Contact forces on a line: energy bounds for AABB and AAABB with masses 1 : 1

Particles on a continuous line, at zero total momentum, have H = Σpᵢ²/2mᵢ − Σgᵢⱼ δ(xᵢ − xⱼ), with ħ = 1, masses m_A = 1 and m_B = 1, and couplings g_AA = 1, g_AB = 4 and g_BB = 3. Like particles are bosons. Bound the bottom E of the spectrum of AABB and AAABB, and test its stability.

Bounds given as decimals are rounded outwards (lower ones down, upper ones up), and decimal values of ε down. Percentages come from the printed numbers.

Pairs. If the kinetic energy is shared out as Σaᵢⱼpᵢⱼ², with pᵢⱼ conjugate to xᵢ − xⱼ, each attractive pair contributes at least −g²/4a. With μ the reduced mass, the naive a = 1/[2μ(N − 1)], for N particles, drops the pairs' overall motion, and Hall and Post's a = (mᵢ + mⱼ)/(2μΣm) does not. Their optimized version also mixes spectators' momenta into each pᵢⱼ (particles are numbered alphabetically). Percentages are gaps to the best upper bound, relative to its size.
For AABB, the attractive pairs AA, AB and BB get a = (1/3, 1/3, 1/3) and E ≥ −3/4 + 4 × (−12) − 27/4 = −111/2 (94%), or a = (1/2, 1/2, 1/2) and E ≥ −1/2 + 4 × (−8) − 9/2 = −37 (30%). With p₁₂ = (p₁ − p₂)/2, p₁₃ = (p₁ − p₃)/2 − (7/74)p₂ − (1/74)p₄ and p₃₄ = (p₃ − p₄)/2, the shares can be a = (0.16262, 0.59212, 0.43944), rounded down, and E ≥ −33.68 (18%).
For AAABB, the attractive pairs AA, AB and BB get a = (1/4, 1/4, 1/4) and E ≥ 3 × (−1) + 6 × (−16) − 9 = −108 (129%), or a = (2/5, 2/5, 2/5) and E ≥ 3 × (−5/8) + 6 × (−10) − 45/8 = −135/2 (43%). With p₁₂ = (p₁ − p₂)/2, p₁₄ = (p₁ − p₄)/2 − (7/62)(p₂ + p₃) − (3/62)p₅ and p₄₅ = (p₄ − p₅)/2, the shares can be a = (0.14619, 0.51957, 0.36418), rounded down, and E ≥ −57.51 (22%).

Orderings. Cut space into the orderings of the particles, and split each contact's g into shares y and y′ for the two orderings that meet there. In one ordering, give the particles numbers u that step up by y from left to right. Completing the squares |∂ᵢΨ + 2mᵢuᵢΨ|², with Σmu shifted to 0, absorbs those shares and leaves the energy ε = −2[Σmu² − (Σmu)²/Σm], so E ≥ min ε. One choice is y = g/2. Another is Barta's, 2mᵢuᵢ = −∂ᵢ ln ψ for ψ = exp(−Σκᵢⱼ|xᵢ − xⱼ|) with κ = μg, and then ε is ψ's local energy. Mirror images are counted together.
For AABB, κ = 1/2 (AA), 2 (AB) and 3/2 (BB).
ordering | ε for y = g/2 | 2mu from ψ | its ε
AABB | −41/2 | −9/2, −7/2, 5/2, 11/2 | −69/2
ABAB | −40 | −9/2, −3/2, 1/2, 11/2 | −53/2
ABBA | −65/2 | −9/2, −3/2, 3/2, 9/2 | −45/2
BAAB | −41/2 | −11/2, −1/2, 1/2, 11/2 | −61/2
Halving is limited by ABAB, where u = (0, 2, 4, 6) and E ≥ −2[56 − 12²/4] = −40 (40%). Barta's choice is limited by AABB, and gives E ≥ −69/2 (21%).
For AAABB, κ = 1/2 (AA), 2 (AB) and 3/2 (BB).
ordering | ε for y = g/2 | 2mu from ψ | its ε
AAABB | −143/5 | −5, −4, −3, 9/2, 15/2 | −253/4
AABAB | −298/5 | −5, −4, 1/2, 1, 15/2 | −197/4
AABBA | −247/5 | −5, −4, 1/2, 7/2, 5 | −157/4
ABAAB | −247/5 | −5, −7/2, 0, 1, 15/2 | −189/4
ABABA | −80 | −5, −7/2, 0, 7/2, 5 | −149/4
BAAAB | −26 | −15/2, −1, 0, 1, 15/2 | −229/4
Halving is limited by ABABA, where u = (0, 2, 4, 6, 8) and E ≥ −2[120 − 20²/5] = −80 (70%). Barta's choice is limited by AAABB, and gives E ≥ −253/4 (34%).

Best shares. Maximizing min ε, with y + y′ ≥ g at each contact, is a convex problem, whose solution is rounded here. The last column compares its multipliers with the orderings' probabilities in the best one-term trial state, each rounded so that they add up to 1. For AABB:
ordering | y | ε | probability
AABB | 0.5, 2.615, 1.5 | −28.64 | 0.313 / 0.286
ABAB | 1.586, 1.385, 2.181 | −28.64 | 0.346 / 0.355
ABBA | 1.819, 1.5, 1.819 | −28.65 | 0.183 / 0.204
BAAB | 2.414, 0.5, 2.414 | −28.64 | 0.158 / 0.155
So E ≥ −28.65, and with six decimals in y, E ≥ −28.640 (0.34%, 0.05 s).
For AAABB:
ordering | y | ε | probability
AAABB | 0.5, 0.5, 3.042, 1.5 | −47.47 | 0.174 / 0.153
AABAB | 0.5, 2.027, 0.958, 2.553 | −47.48 | 0.199 / 0.192
AABBA | 0.5, 2.274, 1.5, 1.447 | −47.46 | 0.229 / 0.252
ABAAB | 1.092, 1.973, 0.5, 2.745 | −47.47 | 0.199 / 0.198
ABABA | 1.255, 1.726, 1.726, 1.255 | −47.47 | 0.117 / 0.130
BAAAB | 2.908, 0.5, 0.5, 2.908 | −47.46 | 0.082 / 0.075
So E ≥ −47.48, and with six decimals in y, E ≥ −47.47 (0.72%, 0.03 s).

Upper bounds. The state exp(−Σ c × gap between neighbours) is continuous if each rate c depends only on the two groups that the gap separates, and an ordering then has weight Π1/c, as does its mirror image.
For AABB, ψ has c = 9/2 (A|ABB), 11/2 (B|AAB), 8 (AA|BB) and 6 (AB|AB), and the weighted mean of its ε gives E ≤ −28.37. Rates (4.7, 5.4, 7.7, 6.2) give −28.493, and a sum of six such terms gives −28.543 (2.8 s).
For AAABB, ψ has c = 5 (A|AABB), 15/2 (B|AAAB), 9 (AA|ABB), 17/2 (AB|AAB) and 12 (BB|AAA), and the weighted mean of its ε gives E ≤ −46.68. Rates (5.4, 7.1, 9.1, 8.8, 11) give −47.06, and a sum of six such terms gives −47.13 (0.7 s).

Result. The same method bounds the fragments, whose energies are the break-up thresholds. For AABB, −28.640 ≤ E ≤ −28.543. The thresholds obey E(ABB) ≥ −13.542, E(AAB) ≥ −9.839, E(AB) + E(AB) ≥ −8.000 and E(BB) + E(AA) ≥ −2.500, so AABB is stable by at least 15. For AAABB, −47.47 ≤ E ≤ −47.13. The thresholds obey E(AABB) ≥ −28.64, E(AAAB) ≥ −17.67, E(AAB) + E(AB) ≥ −13.84 and E(ABB) + E(AA) ≥ −13.80, and the rest are no lower than the last, so AAABB is stable by at least 18.